Heisenberg network of five spins with a mode that stretches two bonds

With Pauli matrices X, Y, Z, and no cut-off on the quanta, whose energy is the unit,
H = h + a†a + gV(a + a†), g = 0.2,
h = 0.25(X₁X₂ + Y₁Y₂ + Z₁Z₂ + X₂X₃ + Y₂Y₃ + Z₂Z₃ + X₂X₄ + Y₂Y₄ + Z₂Z₄ + X₂X₅ + Y₂Y₅ + Z₂Z₅ + X₃X₄ + Y₃Y₄ + Z₃Z₄ + X₃X₅ + Y₃Y₅ + Z₃Z₅ + X₄X₅ + Y₄Y₅ + Z₄Z₅),
V = X₂X₅ + Y₂Y₅ + Z₂Z₅ + X₃X₄ + Y₃Y₄ + Z₃Z₄.
Enclose the lowest energy E.

Bounds, which may include a small safety margin, are rounded outwards (lower ones down, upper ones up). Gaps come from the printed numbers.

h has the lowest level −1.750. With |A|² = A†A, dropping |a + gV|² leaves h − 0.04V² ≥ −3.040, where
V² = 6 − 2(X₂X₅ + Y₂Y₅ + Z₂Z₅ + X₃X₄ + Y₃Y₄ + Z₃Z₄) + 2(X₂X₃X₄X₅ + X₂Y₃Y₄X₅ + X₂Z₃Z₄X₅ + Y₂X₃X₄Y₅ + Y₂Y₃Y₄Y₅ + Y₂Z₃Z₄Y₅ + Z₂X₃X₄Z₅ + Z₂Y₃Y₄Z₅ + Z₂Z₃Z₄Z₅).
The bound ignores the commutators
C = [h, V] = −0.5i(X₁Y₂Z₅ − X₁Z₂Y₅ − Y₁X₂Z₅ + Y₁Z₂X₅ + Z₁X₂Y₅ − Z₁Y₂X₅),
D = [V, C] = −2(X₁X₂ + Y₁Y₂ + Z₁Z₂ − X₁X₅ − Y₁Y₅ − Z₁Z₅),
C†C = 1.5 − 0.5(X₁X₂ + Y₁Y₂ + Z₁Z₂ + X₁X₅ + Y₁Y₅ + Z₁Z₅ + X₂X₅ + Y₂Y₅ + Z₂Z₅).

Eigenstates have ⟨[H, Va]⟩ = ⟨(C − V)a − gV²⟩ = 0. Adding cg times this and its adjoint turns the square into |a + g(1 − c)V − gcC|², and leaves h − g²[(1 + c²)V² − c(1 − c)D + c²C†C]. Its lowest level, a lower bound on E for any c, is at least −3.039 at c = 0.01, −3.038 at 0.02, −3.038 at 0.03, −3.038 at 0.05 and −3.045 at 0.1 (near the best of eleven values tried, 10 ms in all). For c = 0.03 the operator is
h − 0.040036V² + 0.001164D − 0.000036C†C = −0.24027 + 0.24769(X₁X₂ + Y₁Y₂ + Z₁Z₂) + 0.002346(X₁X₅ + Y₁Y₅ + Z₁Z₅) + 0.25(X₂X₃ + Y₂Y₃ + Z₂Z₃ + X₂X₄ + Y₂Y₄ + Z₂Z₄ + X₃X₅ + Y₃Y₅ + Z₃Z₅ + X₄X₅ + Y₄Y₅ + Z₄Z₅) + 0.33009(X₂X₅ + Y₂Y₅ + Z₂Z₅) + 0.330072(X₃X₄ + Y₃Y₄ + Z₃Z₄) − 0.080072(X₂X₃X₄X₅ + X₂Y₃Y₄X₅ + X₂Z₃Z₄X₅ + Y₂X₃X₄Y₅ + Y₂Y₃Y₄Y₅ + Y₂Z₃Z₄Y₅ + Z₂X₃X₄Z₅ + Z₂Y₃Y₄Z₅ + Z₂Z₃Z₄Z₅).

The adiabatic bound works with the coordinate q = (a + a†)/2 instead. The zero-point energy of an oscillator of frequency κ gives a†a ≥ (1 − κ²)q² − (1 − κ)/2, and what is left can be minimized at each q. The lowest level of h + 0.4qV is concave in q, so it lies above its chords, and its slope is at most 2.4 in size. At q = −1.4, −1.2, …, 1.4 it is at least −2.8, −2.644, −2.489, −2.335, −2.183, −2.034, −1.889, −1.751, −2.167, −2.606, −3.059, −3.52, −3.986, −4.456, −4.927. With κ = 0.15 the worst piece is −1.63 − 2.355q + 0.9775q² − 0.425, at q ≈ 1.205, so E ≥ −3.474. A finer and wider grid gives −3.473 at κ = 0.15, and a coherent state at q = 1.2 gives E ≤ −3.015.

Ritz gives −2.439 with 1 quantum, −2.764 with 2, −2.985 with 4 and −3.02179 with 8. From below, E ≥ x if every 32×32 pivot Fₙ = h + n − x − (n + 1)g²VFₙ₊₁⁻¹V is positive, where a completed square shows Fₙ ≥ n/2 for large n. With that and Ritz at 21 quanta, E is in [−3.0219014, −3.0219013] (60 ms). Relative to the shift from h's level (≈ 1.27) the gaps are 1.4% (square), 1.3% (commutator) and 36% (adiabatic).

uncertified means | h | V² | D | C†C
lowest level at c = 0 | −1.66 | 34.39 | 3.03 | 3.00
at c = 0.03 | −1.66 | 34.44 | 2.98 | 3.00
Ritz state, with ⟨a†a⟩ ≈ 1.4 | −1.64 | 34.81 | 2.54 | 3.00

As g varies, with the lower bounds on the left:
g | square | commutator (c) | adiabatic (κ) | E | coherent state
0.05 | −1.822 | −1.821 (0.1) | −2.028 (0.75) | [−1.818, −1.817] | −1.814
0.1 | −2.047 | −2.045 (0.05) | −2.379 (0.5) | [−2.036, −2.035] | −2.026
0.15 | −2.449 | −2.446 (0.05) | −2.847 (0.3) | [−2.432, −2.431] | −2.422
0.2 | −3.040 | −3.038 (0.03) | −3.473 (0.15) | [−3.022, −3.021] | −3.015
0.3 | −4.795 | −4.793 (0.02) | −5.262 (0.1) | [−4.781, −4.780] | −4.778
0.4 | −7.294 | −7.293 (0.01) | −7.773 (0.05) | [−7.284, −7.283] | −7.282